Stability against breakup of charges (−2, −1, +2, +1, −1) of masses (3, 1.5, 1, 1, 1)

Five point charges move in continuous three-dimensional space, with H = Σ pᵢ²/2mᵢ + Σᵢ<ⱼ qᵢqⱼ/rᵢⱼ and ħ = 1. Particles 1 to 5 have charges −2, −1, +2, +1, −1 and masses 3, 1.5, 1, 1, 1. E is the bottom of the spectrum, at zero total momentum. Labels such as 13 name groups of particles. Is there a bound state, and by how much?

All bounds are rounded outwards (lower ones down, upper ones up). Percentages come from the printed numbers and, except the first trial function's, are rounded down.

By the HVZ theorem the continuum starts at the lowest breakup into two fragments. A trial energy proves binding only against lower bounds on those. A fragment with no attraction counts as 0, and a pair with attraction −g/r and ν = 1/mᵢ + 1/mⱼ has −g²/(2ν). Triples are bounded below by a verified local energy (Barta) or by their pairs, and quadruples by a splitting into triples. Upper bounds come from Gaussians or from their own breakups. Rounded outwards:
13: g = 4, ν = 4/3, energy −6
14: g = 2, ν = 4/3, energy −1.5
23: g = 2, ν = 5/3, energy −1.2
24: g = 1, ν = 5/3, energy −0.3
35: g = 2, ν = 2, energy −1
45: g = 1, ν = 2, energy −0.25
123: [−6.01176, −6.00000], not shown to be below its pair 13
124: [−1.50316, −1.50000], not shown to be below its pair 14
134: [−6.01424, −6.00000], not shown to be below its pair 13
135: [−6.01072, −6.00000], not shown to be below its pair 13
145: [−1.50240, −1.50000], not shown to be below its pair 14
234: [−1.20162, −1.20000], not shown to be below its pair 23
235: [−1.63950, −1.63667], at least 36% below its pair 23
245: [−0.30165, −0.30022], at least 0.073% below its pair 24
345: [−1.00136, −1.00000], not shown to be below its pair 35
1234: [−6.34330, −6.30000]
1235: [−6.00899, −6.00000]
1245: [−1.50278, −1.50000]
1345: [−6.28318, −6.25000]
2345: [−1.68796, −1.63667]

The breakups are:
fragments | their charges | energy
245 + 13 | −1, 0 | [−6.30165, −6.30022]
135 + 24 | −1, 0 | [−6.31072, −6.30000]
1234 + 5 | 0, −1 | [−6.34330, −6.30000]
123 + 45 | −1, 0 | [−6.26176, −6.25000]
1345 + 2 | 0, −1 | [−6.28318, −6.25000]
134 + 25 | +1, −2 | [−6.01424, −6.00000]
1235 + 4 | −2, +1 | [−6.00899, −6.00000]
235 + 14 | 0, −1 | [−3.13950, −3.13667]
145 + 23 | −2, +1 | [−2.70240, −2.70000]
124 + 35 | −2, +1 | [−2.50316, −2.50000]
2345 + 1 | +1, −2 | [−1.68796, −1.63667]
1245 + 3 | −3, +2 | [−1.50278, −1.50000]
234 + 15 | +2, −3 | [−1.20162, −1.20000]
345 + 12 | +2, −3 | [−1.00136, −1.00000]
125 + 34 | −4, +3 | 0
The threshold is in [−6.34330, −6.30022].

A first trial function is exp(−Σ aᵢⱼrᵢⱼ²), with a₁₃ = 2.5, a₁₄ = 0.0043, a₂₃ = 0.0027, a₂₄ = 0.10, a₃₅ = 0.0019, a₄₅ = 4.8×10⁻⁴ and the rest zero. Its kinetic energy is (3/2)Σaν ≈ (3/2)(2.5 × 4/3 + 0.0043 × 4/3 + 0.0027 × 5/3 + 0.10 × 5/3 + 0.0019 × 2 + 4.8×10⁻⁴ × 2) ≈ 5.27. Each ⟨1/r⟩ is √(8/(πΩ)), where Ω is the pair's resistance in a network of conductances aᵢⱼ: Ω₁₂ = 139.5, Ω₁₃ = 0.3997, Ω₁₄ = 136.8, Ω₁₅ = 426.0, Ω₂₃ = 139.5, Ω₂₄ = 9.832, Ω₂₅ = 511.5, Ω₃₄ = 136.9, Ω₃₅ = 425.7, Ω₄₅ = 507.4. The potential energy is 2 × 0.1351 − 4 × 2.524 − 2 × 0.1364 + 2 × 0.07732 − 2 × 0.1351 − 0.5089 + 0.07056 + 2 × 0.1364 − 2 × 0.07734 − 0.07084 ≈ −10.61. The total, about −5.34, is 16% short of −6.34330.

Sums of such Gaussians, with every aᵢⱼ locally optimized as a random search adds terms, under a growing cap on their widths, give in ball arithmetic the upper bounds U. Margins are relative, and rounded down.
Gaussians | U | margin below −6.34330 | below −6.30022 (no proof) | seconds
1 | −5.345 | −15.8% | −15.2% | 0.07
4 | −6.244 | −1.57% | −0.893% | 0.3
12 | −6.296 | −0.746% | −0.0670% | 1.1
35 | −6.29939 | −0.693% | −0.0132% | 2.2
100 | −6.29981 | −0.686% | −0.00651% | 5.5
300 | −6.29995 | −0.684% | −0.00429% | 22

The best U stays 2.7×10⁻⁴ above the fragments' upper bound, with ⟨r₄₅⟩ = 270 in the last trial state. So no binding is found, though these bounds don't exclude it. A separate splitting of H into triples gives E ≥ −6.437, so the binding energy is at most 0.137.